Diffusion coefficient of a lattice gas whose particles have two internal states

Each site of an infinite chain is empty (0) or holds one particle, in state X or Y. Strings of adjacent sites change at these rates, which add where two rules make the same change:
X0 ⇌ 0X: 4 both ways
X ⇌ Y: 2 forward, 4 back
XY ⇌ YY: 1 forward, 2 back
YX ⇌ YY: 1 forward, 2 back
In equilibrium the sites are independent, and 0, X, Y have probabilities 1/4, 1/2, 1/4. Particles are conserved, so there is no gap: if nothing else is conserved, hydrodynamics predicts that a wave of small wave number k relaxes at the rate Dk². Bound the Green–Kubo coefficient D.

Bounds are rounded outwards (lower ones down, upper ones up). Percentages come from the printed bounds, and the one after “at least” is rounded down.

The density is 3/4, and the particle number's variance per site is χ = 3/16. By the Varadhan–Spohn formula, Dχ is the infimum of ΣPc(d + δG)². The sum is over the forward moves, of probability P, rate c and particle displacement d, and δG is the change in any weighted count G of local patterns. G = 0 gives Dχ ≤ (1/8)(4) = 1/2, so D ≤ 8/3.

Upper bounds. Let N count a pattern, with * for any site. Scaling one count optimally removes b²/A, where b = ΣPc·d·δG and A = ΣPc·δG². For G = N(XY) − N(YX), the flux Pc splits by (d, δG), apart from (0, 0), as (0, −1): 7/32, (0, 1): 7/32, (1, 0): 9/32, (1, 1): 3/16, (1, 2): 1/32. The distinct gains from a pattern of up to 3 sites that contains no 0, alone or less its mirror image:
G | b | A | D ≤
N(XY) | 1/8 | 23/32 | 2.551
N(XXY) | 1/16 | 27/64 | 2.618
N(XYY) | 1/32 | 51/128 | 2.654
N(XY) − N(YX) | 1/4 | 3/4 | 2.223
N(XXY) − N(YXX) | 1/8 | 33/64 | 2.506
N(XYY) − N(YYX) | 1/16 | 89/256 | 2.607
Together, N(XY) − N(YX) and N(XXY) − N(YXX) have A = [[48,14], [14,33]]/64 and b = (1/4, 1/8). The weights −A⁻¹b = (−104/347, −40/347) remove b·A⁻¹b, and give D ≤ 2.191.

Lower bounds. Take other reversible rates a, of either sign, on the same moves, such that forward minus backward rates in a window equal h(window less its last site) − h(window less its first). Then ΣPa·δG = 0 for every G, and Cauchy–Schwarz gives Dχ ≥ (ΣPad)²/Σ(Pa²/c).
With each rule padded to 2 sites (an odd extra site goes on the right), take a = 1 for X0→0X (c = 4), 1 for XY→YY (c = 3), −1 for YX→YY (c = 1), and otherwise 0. Here c counts only the rules as padded. Then h = [X], where brackets test a pattern. So Dχ ≥ (1/8)²/(19/96), and D ≥ 8/19.
With each rule padded to 3 sites (an odd extra site goes on the right), take a = 22 for X00→0X0 (c = 4), 22 for X0X→0XX (c = 4), 22 for X0Y→0XY (c = 4), 7 for 0XX→0YX (c = 2), 7 for 0XY→0YY (c = 2), −7 for XX0→XY0 (c = 2), −8 for YX0→YY0 (c = 3), −1 for YXX→YYX (c = 3), −1 for YXY→YYY (c = 3), 1 for XY0→YY0 (c = 1), 1 for XYX→YYX (c = 1), 1 for XYY→YYY (c = 1), and otherwise 0. Here c counts only the rules as padded. Then h = 22[X*] − 7[XX] − 7[XY] + 14[YX] + 14[YY]. So Dχ ≥ (11/4)²/(3797/192), and D ≥ 2.039.

Optimizing over all patterns, or all such rates, within a window:
sites | independent choices of a | D ≥ | D ≤ | seconds
2 | 1 | 0.4210 | 2.223 | <0.01
3 | 3 | 2.040 | 2.1796 | 0.01
4 | 10 | 2.106 | 2.1763 | 0.05
5 | 28 | 2.1668 | 2.1760 | 0.6
6 | 87 | 2.1716 | – | 0.9

So 2.1716 ≤ D ≤ 2.1760, a width of 0.20% of the upper bound. The uncorrelated estimate G = 0 is too high by at least 22%. With the same rates at other densities (a on 5 sites, G on 4):
density | bound from G = 0 | D ≥ | D ≤
1/4 | 2.667 | 2.485 | 2.492
1/2 | 2.667 | 2.319 | 2.329
9/10 | 2.667 | 2.080 | 2.090
27/28 | 2.667 | 2.044 | 2.054